Ground-state energy of soft matter in 4 dimensions with the flat-topped repulsion exp(−(r/1.35)⁶)

Identical classical particles lie in 4 dimensions at mean density 1, with the pair energy v(r) = exp(−(r/1.35)⁶). They may coincide. Bound e₀, the infimum of the energy per particle e over all periodic configurations, with any cell and any number of particles in it.

Bounds are rounded outwards (lower ones down, upper ones up). Unless stated otherwise, gaps come from the printed bounds.

Poisson summation gives, for any smooth and rapidly falling radial h,
e = [ĥ(0) − h(0)]/2 + ½ Σ n (v − h)(r) + ½ Σ m ĥ(k),
where n is the mean number of partners at distance r, m ≥ 0 is the Bragg intensity at |k| > 0 (1 for each reciprocal vector of a lattice), and transforms use exp(−2πik·x). The first term is Cohn and Kumar's bound if h ≤ v and ĥ ≥ 0. Numerically v̂(0) = 14.80, and v̂ dips to −0.51 at k = 0.75, so h = v isn't allowed. The D₄ crystal has its first Bragg shell at 1.189, and putting that at the dip would take (1.189/0.75)⁴ = 6.3 particles per site.

The best trial crystal from a wider scan, and four of its rivals, with each pair on a site costing v(0) = 1. Both v and e use the unrounded r, and e covers all shells, with the tail bounded.
crystal | per site | first three r (n) on other sites | v(r) | e, at most
D₄ | 5 | 1.778 (120), 2.515 (120), 3.08 (480) | 0.00539, <10⁻¹², <10⁻¹² | 2.324
D₄ | 6 | 1.861 (144), 2.632 (144), 3.224 (576) | 0.00104, <10⁻¹², <10⁻¹² | 2.575
A₄ | 5 | 1.729 (100), 2.446 (150), 2.995 (300) | 0.0120, <10⁻¹², <10⁻¹² | 2.603
D₄ | 4 | 1.682 (96), 2.378 (96), 2.913 (384) | 0.0238, <10⁻¹², <10⁻¹² | 2.643
A₄ | 6 | 1.81 (120), 2.56 (180), 3.135 (360) | 0.00300, <10⁻¹², <10⁻¹² | 2.681

A certificate of degree 3. With x = 0.4πr² and y = πk²/0.4, the transform takes x, x², x³ times e⁻ˣ to 2 − y, 6 − 6y + y², 24 − 36y + 12y² − y³ times 0.4^(−2) e⁻ʸ. So
h = (0.998 + 0.126x + 0.0331x² − 0.0277x³) e⁻ˣ has
ĥ = 0.4^(−2) (0.7838 + 0.6726y − 0.2993y² + 0.0277y³) e⁻ʸ.
Interval arithmetic proves h ≤ v and ĥ ≥ 0. It's nearly tight at r = 0 (v = 1.000, h = 0.9980), r = 1.78 (v = 0.005225, h = 0.005150) and k = 0.88 (ĥ = 0.00050). With ĥ(0) = 4.8988 it gives e₀ ≥ 1.95.

Higher degrees, verified in the same way, with the best of five widths. Gaps are relative to the upper bound. The shells (uncertified) are the first with a weight over 0.001 in the relaxed optimum, the cheapest n, m ≥ 0 that obey Poisson's formula to that degree. No configuration need have them.
degree | x/πr² | r (n) | k (m) | lower bound | gap | seconds (for that width)
3 | 0.4 | 0 (3.17), 1.776 (138) | 0.881 (37.8) | 1.967 | 15% | 0.04
7 | 0.4 | 0 (3.66), 1.776 (127), 2.874 (508) | 0.822 (27.3), 1.357 (145) | 2.189 | 5.8% | 0.04
15 | 0.6 | 0 (3.74), 1.776 (125), 2.797 (373) | 0.816 (26.5), 1.284 (78) | 2.218 | 4.6% | 0.06
27 | 0.6 | 0 (3.74), 1.776 (125), 2.79 (359) | 0.816 (26.4), 1.281 (75.8) | 2.219 | 4.5% | 0.1
41 | 1 | 0 (3.74), 1.776 (125), 2.789 (359) | 0.816 (26.4), 1.281 (75.7) | 2.219 | 4.5% | 0.2
So 2.219 ≤ e₀ ≤ 2.324.

The gap, from unrounded values, shell by shell in the best trial state:
shell | n or m | share of gap
r = 0 | 4 | under 0.1%
r = 1.778 | 120 | 0.1%
r = 2.515 | 120 | 34.8%
k = 0.795 | 24 | 12.5%
k = 1.125 | 24 | 39.5%
k = 1.377 | 96 | 5.8%
Farther shells supply 7.3%.

The last h also proves e₀ ≥ 2.719ρ − 0.5 at every density ρ. If no two particles are closer than r₀, h ≤ v is only needed beyond it, and degree 41 gives e ≥ 2.242 for r₀ = 0.1, e ≥ 2.315 for r₀ = 0.2 and e ≥ 2.464 for r₀ = 0.3. So no configuration that keeps all particles 0.3 apart can reach e₀.